Periodic minorants for the fluxonium potential 4φ² + 16 cos φ − 1.6 cos 2φ

A Josephson junction shunted by an inductor, at half a flux quantum, has H = 4n² + V in units of its charging energy, with V = 4φ² + 16 cos φ − 1.6 cos 2φ. Here n = −i d/dφ, and φ runs over the whole line. Bound the two lowest levels, E₀ and E₁.

Bounds, including those on π² and E₁ − E₀, are rounded outwards (lower ones down, upper ones up). Gaps come from the printed numbers.

Replacing the cosines by −17.6 leaves an oscillator of frequency 8, so E₀ ≥ −13.60 and E₁ ≥ −5.60. To do better, take a whole number M, put z = cos(φ/M), and keep the first J of the positive terms in φ² = M²[2(1 − z) + (1/3)(1 − z)² + (4/45)(1 − z)³ + …], for |φ| ≤ πM. Neumann cuts at ±πM only lower the levels, so in each parity the lesser of the inner level and the least V outside is a lower bound. With M = 1, V > 21.6 outside, as π² > 9.8, and J = 1 gives V ≥ −3.2z² + 8z + 9.6 inside. The inner problem's lowest even and odd states ψ have the sign of a factor G, so μₜ = ∫zᵗGψ dφ are moments of a positive measure (Handy and Bessis). Write (H − E)Gh(z) = GR, with primes for d/dz. Then ∫GRψ dφ = 0 is their recursion.
For E₀, with G = 1 and μ₀ = 1:
  R = (4z² − 4)h″ + 4zh′ + (−3.2z² + 8z + 9.6 − E)h
  −3.2μₜ₊₂ + 8μₜ₊₁ + [0.8(5t² + 12) − E]μₜ − 4t(t − 1)μₜ₋₂ = 0
  μ₂ = (48 − 5E + 40μ₁)/16
  μ₃ = (240 − 25E + 336μ₁ − 10Eμ₁)/32
  μ₄ = (10304 − 1380E + 25E² + 11840μ₁ − 400Eμ₁)/256
At E = 3.1,
  h = z⁴ − 3z³ + 8z² − 14.4z + 10.5
  h′ = 4z³ − 9z² + 16z − 14.4
  h″ = 12z² − 18z + 16
  R = −3.2z⁶ + 17.6z⁵ + 20.9z⁴ − 17.42z³ − 16.8z² + 4.8z + 4.25
R is positive for −1 < z < 1. As h > 0 too, the local energy E + R/h exceeds E, and E₀ > 3.1 (Barta).
For E₁, with G = sin(φ/2) and μ₀ = 1:
  R = (4z² − 4)h″ + (8z + 4)h′ + (−3.2z² + 8z + 10.6 − E)h
  −3.2μₜ₊₂ + 8μₜ₊₁ + [0.2(20t² + 20t + 53) − E]μₜ + 4tμₜ₋₁ − 4t(t − 1)μₜ₋₂ = 0
  μ₂ = (53 − 5E + 40μ₁)/16
  μ₃ = (305 − 25E + 386μ₁ − 10Eμ₁)/32
  μ₄ = (14629 − 1630E + 25E² + 15280μ₁ − 400Eμ₁)/256
At E = 3.15,
  h = z⁴ − 3z³ + 10z² − 21.6z + 22.62
  h′ = 4z³ − 9z² + 20z − 21.6
  h″ = 12z² − 18z + 20
  R = −3.2z⁶ + 17.6z⁵ + 31.45z⁴ − 1.23z³ − 14.684z² − 0.76z + 2.119
R is positive for −1 < z < 1. Also h > 0, so E₁ > 3.15.

The table has the best bounds found for other M and J too, each with an exactly checked h. Diagonalization guides the choice of M, E and the highest moment, and the times leave out the lower orders run first. The gap is from E₀'s lower bound to its best upper bound, which is given below, relative to E₁ − E₀ ≈ 1.43.

M | J | highest moment in either parity | E₀ ≥ | E₁ ≥ | gap | seconds
1 | 1 | 8 | 3.1 | 3.16 | 7.3 | 0.1
1 | 2 | 8 | 7.3 | 7.4 | 4.4 | 0.1
2 | 1 | 16 | 12.4 | 13.1 | 0.83 | 0.2
2 | 3 | 16 | 13.547 | 14.936 | 0.027 | 0.3
3 | 4 | 24 | 13.58487 | 15.0130 | 4.1×10⁻⁴ | 0.6
4 | 8 | 32 | 13.58544885 | 15.01424635 | 6.3×10⁻⁷ | 2

For M = 2 and J = 3 the potential is (−576z⁴ − 64z³ + 2448z² − 2112z + 952)/45. Moments up to z⁴, z⁸, z¹² and z¹⁶ give E₀ ≥ 10.2, 13.03, 13.532 and 13.547.

From above, a Gaussian of variance v, and φ times it, have the energies
  1/v + 4v + 16 exp(−0.5v) − 1.6 exp(−2v)
  3/v + 12v + 16(1 − v) exp(−0.5v) − 1.6(1 − 4v) exp(−2v)

oscillator states of each parity | v | E₀ ≤ | E₁ ≤
1 | 1 | 14.49 | 15.65
4 | 0.5 | 13.5932 | 15.0240
12 | 0.3 | 13.58544975 | 15.01424723
45 | 0.2 | 13.58544975 | 15.01424723

So the best bounds put the transition energy E₁ − E₀ in [1.42879660, 1.42879838].